A sum of squares for a Heisenberg magnet on a square

Site i has spin sᵢ and spin vector Sᵢ (ħ = 1). Enclose the lowest eigenvalue E₀ of
  H = S₁·S₂ + 2S₁·S₄ + 2S₂·S₃ + S₃·S₄, with all spins 1/2

Bounds are rounded outwards (lower ones down, upper ones up). Percentages come from the rounded numbers as printed.

The aim is to write the energy as a constant plus squares A†A, whose means cannot be negative. Write [i j] for 4Sᵢ·Sⱼ. For spins ½, [i j]² = 3 − 2[i j] and [i j][j k] + [j k][i j] = 2[i k]. H is unchanged by the site permutations (1 2)(3 4) and (1 3)(2 4). Average the ground state over the group that these generate, and write ≃ between operators that then have equal means. Let K = 4H ≃ 2[1 2] + 4[1 4], and take
  A₁ = 5 + 6[1 3] + 2[1 4] + 4[3 4]
    A₁² = 193 + 4[1 3] + 60[1 4] + 32[3 4] ≃ 193 + 4[1 3] + 60[1 4] + 32[1 2]
Let W = A₁², and compare it with the energy term by term:
operator | coefficient in W | in 16K
[1 2] | 32 | 32
[1 4] | 60 | 64
[1 3] | 4 | 0
1 | 193 | 0
So 16K ≃ W − 193 + 4[1 4] − 4[1 3]. As ⟨W⟩ ≥ 0 and each bracket is −3 or 1, 4E₀ ≥ (−193 − 12 − 4)/16 = −209/16 = −13.0625.

For an upper bound, take −a + 3b, where a = (1,2)(3,4), b = (1,4)(2,3) are products of singlets (↑↓ − ↓↑)/√2. Between two of them, Sᵢ·Sⱼ is −3/4 or 3/4 times the overlap if their bonds link i to j in an odd or even number of steps, and otherwise 0. So
  ⟨a|H|a⟩ = (3/4)(−1 − 1) = −3/2
  ⟨a|b⟩ = −1/2, ⟨a|H|b⟩ = (−3/8)(−1 − 2 − 2 − 1) = 9/4
  ⟨b|H|b⟩ = (3/4)(−2 − 2) = −3
and ⟨H⟩ = [−3/2 − 6·(9/4) + 9·(−3)]/[1 − 6·(−1/2) + 9] = −42/13 ≤ −3.2307.

Hence −3.2657 ≤ E₀ ≤ −3.2307, a gap of 1.1% of the trial energy's depth below the spectrum's mean (at 0). Numerically (uncertified) E₀ ≈ −3.2321, so the lower bound has 96% of the slack.